The Neumann gap of an octomino

· · A ·
· B C ·
D E F G
H · · ·

With ∂ψ/∂n = 0 on the boundary of these 8 unit squares, the continuum −∇² has λ₁ = 0. Bound λ₂. Where does the comparison with a graph lose?

Bounds are rounded outwards (lower ones down, upper ones up). Widths come from the printed bounds.

Let m be the mean of ψ on a square. Over adjacent pairs, Σ(m − m′)² ≤ ∫|∇ψ|², and the variance within the squares is at most ∫|∇ψ|²/π². Adding the variances between and within them gives 1/λ₂ ≤ 1/a + 1/π², where a is the gap of the squares' graph Laplacian.

Dropping CF leaves a tree. Join every pair of squares by its path. By Cauchy–Schwarz, 8/a is at most the largest total length of the paths through one link.

link | smaller side | sizes | each side's summed distances to it | total length
BE | ABC | 3, 5 | 3, 6 | 3×5 + 5×3 + 3×6 = 48
BC | AC | 2, 6 | 1, 11 | 2×6 + 6×1 + 2×11 = 40
DE | DH | 2, 6 | 1, 9 | 2×6 + 6×1 + 2×9 = 36
EF | FG | 2, 6 | 1, 9 | 2×6 + 6×1 + 2×9 = 36
AC | A | 1, 7 | 0, 17 | 7 + 17 = 24
DH | H | 1, 7 | 0, 15 | 7 + 15 = 22
FG | G | 1, 7 | 0, 15 | 7 + 15 = 22

So a ≥ 1/6 and λ₂ ≥ 0.163. The full Laplacian has the diagonal (1, 2, 3, 2, 3, 3, 1, 1). With 0.343 taken off it, the pivots are 0.657, 1.66, 0.531, 1.66, 0.765, −5.19, 0.850, 0.00050. Only F's is negative, so a > 0.343 and λ₂ ≥ 0.331. From above, try a bilinear ψ with these corner values:

  ·   · −12 −11   ·
  ·  −2  −7 −10   ·
 16   6  −3  −9 −13
 18  14  −1 −10 −13
 21  22   ·   ·   ·

Summed from A to H, ∫|∇ψ|² = (76 + 526 + 168 + 480 + 1050 + 348 + 76 + 220)/6 = 1472/3, ∫ψ² = (3634 + 340 + 1974 + 6792 + 1092 + 1362 + 4594 + 12760)/36 = 8137/9 and ∫ψ = 1/2. Without its mean, ψ gives λ₂ ≤ 0.543. On triangles of diameter h, Crouzeix–Raviart elements with Liu's correction, and conforming linear ones, give these lower and upper bounds:

h | edges | lower | upper | width/upper | time
1 | 56 | 0.398 | 0.546 | 27% | 10 ms
1/2 | 208 | 0.433 | 0.489 | 11% | 20 ms
1/4 | 800 | 0.448 | 0.470 | 4.7% | 30 ms
1/8 | 3136 | 0.4545 | 0.4629 | 1.8% | 0.2 s (also bounding λ₃ to λ₆)

Test each step on an accurate normalized trial state, of energy 0.4586 (uncertified). Its Σ(m − m′)² is 0.339, which is 74% of that energy. Its means carry 96.7% of the norm, and their Rayleigh quotient on the graph is 0.351, against a ≈ 0.343. The largest jumps in m are 0.35 at DE, 0.28 at EF, 0.20 at DH and 0.18 at BE.